Entropy of a three-state model with anisotropic exclusions on the square lattice

Each site of the infinite square lattice is in one of the states a, b, c. Neighbours along x may not form the pairs ac or bb, and neighbours along y must form one of the pairs ac, bc, in either order. All allowed configurations have weight 1. Bound κ = lim Z^(1/N), where Z sums these weights on a rectangle of N sites with free boundaries. The entropy per site is ln κ.

Bounds are rounded outwards (lower ones down, upper ones up). Gaps and percentages come from the printed numbers.

Let λₙ and μₙ be the growth factors of Z per row on an open strip and on a cylinder, with rows of n sites along x. Building Z column by column instead uses a matrix S that is symmetric, because the weights are mirror symmetric. Rayleigh's principle for S, with half of a strip as trial vector, gives κ^(n−m) ≥ λₙ/λₘ for odd m < n, and tr Sⁿ gives κⁿ ≤ μₙ for even n (Calkin–Wilf).

Each growth factor is the top eigenvalue of a transfer matrix T. Rows equivalent under spatial symmetry form one class, as do those joined by a slash, which continue alike. Entry (i, j) sums the weights of all rows of class j that can follow one of class i. Rows that are forbidden, or that nothing can follow, are left out.

Strip of 1, on a, b, c: T = [0 0 1; 0 0 1; 1 1 0] has the characteristic factor x² − 2, so λ₁ = √2 ≈ 1.4142.
Strip of 2, on aa/ab, bc, cc: T = [0 0 1; 0 1 0; 3 0 0] has the characteristic factor x² − 3, so λ₂ = √3 ≈ 1.7321. Closing it changes nothing, so μ₂ = λ₂.
Strip of 3, on aaa/aab/aba/bab, abc, bcb, bcc, cbc, ccc: T = [0 0 0 0 0 1; 0 0 0 1 0 0; 0 0 0 0 1 0; 0 1 0 0 0 0; 0 0 1 0 0 0; 5 0 0 0 0 0] has the characteristic factor x² − 5, so λ₃ = √5 ≈ 2.2361.
Cylinder of 3, on aaa, aab, ccc: T = [0 0 1; 0 0 1; 1 3 0], so μ₃ = 2.
Strip of 4, on aaaa/aaab/aaba/abab/baab, aabc/babc, abcb, abcc, bcbc, bccc, cbcc, cccc: T = [0 0 0 0 0 0 0 1; 0 0 0 0 0 1 0 0; 0 0 0 0 0 0 1 0; 0 0 0 1 0 0 0 0; 0 0 0 0 1 0 0 0; 0 2 0 0 0 0 0 0; 0 0 1 0 0 0 0 0; 8 0 0 0 0 0 0 0] has the characteristic factor x² − 8, so λ₄ = 2√2 ≈ 2.8284.
Cylinder of 4, on aaaa/aaab/abab, abcb, bcbc, bccc, cccc: T = [0 0 0 0 1; 0 0 0 1 0; 0 0 1 0 0; 0 1 0 0 0; 7 0 0 0 0] has the characteristic factor x² − 7, so μ₄ = √7 ≈ 2.6458.
Cylinder of 6, on aaaaaa/aaaaab/aaabab/aabaab/ababab, aaabcb/ababcb, abcbcb, abcccb, bcbcbc, bcbccc, bccccc, cccccc: T = [0 0 0 0 0 0 0 1; 0 0 0 0 0 0 1 0; 0 0 0 0 0 1 0 0; 0 0 0 1 0 0 0 0; 0 0 0 0 1 0 0 0; 0 0 1 0 0 0 0 0; 0 2 0 0 0 0 0 0; 18 0 0 0 0 0 0 0] has the characteristic factor x² − 18, so μ₆ = 3√2 ≈ 4.2426.

Each eigenvalue lies between a Rayleigh quotient and the largest ratio (Tv)ᵢ/vᵢ of a positive vector (Collatz–Wielandt), and what follows uses those enclosures unrounded, or the exact values. The table takes the best m, and gives the least gap so far in ln κ over the entropy, Δ ≈ 0.241 per site.
n | m | κ ≥ | κ ≤ | gap/Δ | time
2 | 1 | 1.2247 | 1.3161 | 30% | <0.01 s
3 | 1 | 1.2574 | – | 19% | <0.01 s
4 | 3 | 1.2649 | 1.2754 | 3.4% | <0.01 s
5 | 3 | 1.2698 | – | 1.8% | <0.01 s
6 | 5 | 1.2709 | 1.2724 | 0.49% | <0.01 s
7 | 5 | 1.27169 | – | 0.23% | <0.01 s
8 | 7 | 1.27186 | 1.27206 | 0.065% | 0.04 s
9 | 7 | 1.271972 | – | 0.029% | 0.04 s
10 | 9 | 1.271997 | 1.272024 | 0.0088% | 0.6 s
11 | 9 | 1.272012 | – | 0.0039% | 0.7 s
12 | 11 | 1.2720164 | 1.2720202 | 0.0012% | 9 s

Parity matters here: λ₃/λ₂ = 1.291 exceeds κ and μ₃^(1/3) = 1.260 is below κ. In ln κ, the row n = 4 lies 2.3% of Δ below the best lower bound and 1.1% above the best upper one, whereas the naive λ₄^(1/4) = 1.297 lies 8.1% above the upper. Strips and cylinders with rows along y give 1.27123 ≤ κ ≤ 1.27218 up to n = 8.

Altogether 0.2406033 ≤ ln κ ≤ 0.2406064. Averaging each interaction independently, like Pauling, gives κ ≈ 3 × 2/3 × 4/9 = 0.88889, whose logarithm lies 149% of Δ below the lower bound.